The monomer–dimer gas on the edge-decorated triangular lattice

The infinite edge-decorated triangular lattice has sites A, B, C and D in each cell (r₁,r₂). The bonds are A–B, A–B(−1,0), B–C, B–C(1,−1), B–D, B–D(0,−1) and their translates, where a bare letter means cell 0. Dimers cover bonds, no two sharing a site, with activity z = 1. Bound the pressure p = lim (ln Z)/N per site.

Bounds are rounded outwards (lower ones down, upper ones up). Gaps and percentages come from the printed numbers.

By Heilmann–Lieb the matching polynomial's roots are real, with squares x ≤ 4(6 − 1) = 20. So p is the mean of g(x) = ½ ln(1 + x), whose derivatives alternate in sign. By Godsil, ⟨xᵏ⟩ counts closed walks of length 2k on the tree of self-avoiding paths.

From A, C or D, the paths of 1, 2, … steps number 2, 10, 10, 50, 50, and the closed walks of 2, 4, … steps 2, 2² + 2×5 = 14, 2³ + 2×2×10 + 2×5² + 10 = 108, then 886 and 7572.
From B, the paths of 1, 2, … steps number 6, 6, 30, 30, 150, and the closed walks of 2, 4, … steps 6, 6² + 6×1 = 42, 6³ + 2×6×6 + 6×1² + 30 = 324, then 2658 and 22716.
With two rings of 6 bonds per cell, the mean first departs from that on the tree of all non-reversing paths at k = 6: 99906 − 12×2/4 = 99900.

For k = 0, 1, …, the moments mₖ = ⟨xᵏ⟩ begin 1, 3, 21, 162, 1329, 11358, 99900, 897480. The means of (20 − x)xᵏ begin 17, 39, 258, 1911, 15222, 127260.

A Gauss, Radau or Lobatto rule replaces the spectrum by a few weighted nodes with the same moments up to order K, fixing none, one or both ends of x's range as nodes. The others are the roots of a polynomial that is orthogonal under the weight which vanishes at those ends. The rule integrates a Hermite interpolant of g, whose remainder has one sign, so rules with a node at 0 give lower bounds and the others upper bounds.
K = 1: Lobatto gives (17/20) g(0) + (3/20) g(20), so p ≥ 0.228.
   Gauss gives g(3), so p ≤ 0.694.
K = 2: Radau gives (4/7) g(0) + (3/7) g(7), so p ≥ 0.445.
   Radau gives (289/301) g(39/17) + (12/301) g(20) ≈ 0.572 + 0.061, so p ≤ 0.633.
K = 3: Lobatto gives (191/344) g(0) + 0.4405 g(86/13) + (1/232) g(20) ≈ 0 + 0.4471 + 0.0066, so p ≥ 0.453.
   Gauss, from the roots of 4x² − 33x + 15, gives 0.65444 g((33 − √849)/8) + 0.34556 g((33 + √849)/8) ≈ 0.12890 + 0.37511, so p ≤ 0.505.
K = 4: Radau, from the roots of x² − 13x + 37, gives (19/37) g(0) + 0.2786 g((13 − √21)/2) + 0.2079 g((13 + √21)/2) ≈ 0 + 0.230 + 0.237, so p ≥ 0.467.
   Radau, from the roots of 191x² − 1495x + 531, gives 0.6312 g(0.3730) + 0.36762 g(7.4543) + (19/15677) g(20) ≈ 0.1000 + 0.3924 + 0.0018, so p ≤ 0.495.
K = 5: Lobatto, from the roots of 177x² − 2236x + 6119, gives 0.5106 g(0) + 0.26479 g(4.0086) + 0.22451 g(8.6242) + (5/42932) g(20) ≈ 0 + 0.21331 + 0.25418 + 0.00018, so p ≥ 0.4676.
   Gauss, from the roots of 19x³ − 267x² + 868x − 75, gives 0.54505 g(0.08882) + 0.28167 g(4.908) + 0.17328 g(9.056) ≈ 0.0232 + 0.2502 + 0.2000, so p ≤ 0.4734.
K = 6: Radau, from the roots of 25x³ − 473x² + 2724x − 4601, gives 0.5025 g(0) + 0.16416 g(3.0198) + 0.21518 g(6.4470) + 0.11816 g(9.4532) ≈ 0 + 0.11419 + 0.21602 + 0.13866, so p ≥ 0.4688.
   Radau, from the roots of 62485x³ − 854837x² + 2672660x − 182037, gives 0.5378 g(0.06965) + 0.27436 g(4.6865) + 0.1878 g(8.925) + 3.284×10⁻⁵ g(20) ≈ 0.0181 + 0.2384 + 0.2155 + 5×10⁻⁵, so p ≤ 0.4721.

Gaps are relative to the last row's midpoint, p ≈ 0.469, and some odd K are skipped.
K | p ≥ | p ≤ | gap/p
6 | 0.4688 | 0.4721 | 0.70%
7 | 0.46892 | 0.46953 | 0.13%
8 | 0.46904 | 0.46939 | 0.075%
10 | 0.469056 | 0.469094 | 0.0081%
12 | 0.4690585 | 0.4690623 | 0.00081%
14 | 0.46905869 | 0.46905908 | 8.3×10⁻⁵%
These rules and 14 exact moments took 0.2 s. The Mayer series begins 3/2 − 21/4 + 27 − 1329/8 ≈ −142.9, with growing terms. Over a range of z, K = 8 gives:
z | p ≥ | p ≤
1/4 | 0.221119 | 0.221123
1/2 | 0.333679 | 0.333725
1 | 0.46904 | 0.46939
2 | 0.6204 | 0.6222
4 | 0.7818 | 0.7875
10 | 1.003 | 1.024

The covered share of the sites is ρ = ⟨zx/(1 + zx)⟩. Its derivatives in x alternate too, and the rules without the top node are Padé approximants. These are the first few.
ρ ≤ 3z/(1 + 3z) = 0.7500
ρ ≥ 3z/(1 + 7z) = 0.3750
ρ ≤ (12z + 15z²)/(4 + 33z + 15z²) ≤ 0.5193
ρ ≥ (3z + 18z²)/(1 + 13z + 37z²) ≥ 0.4117
ρ ≤ (57z + 402z² + 75z³)/(19 + 267z + 868z² + 75z³) ≤ 0.4345
K = 14 gives 0.4171169 ≤ ρ ≤ 0.4171198. The Bethe approximation, which ignores rings, gives p ≈ 0.4690495, and that lies 0.0020% of p below the lower bound.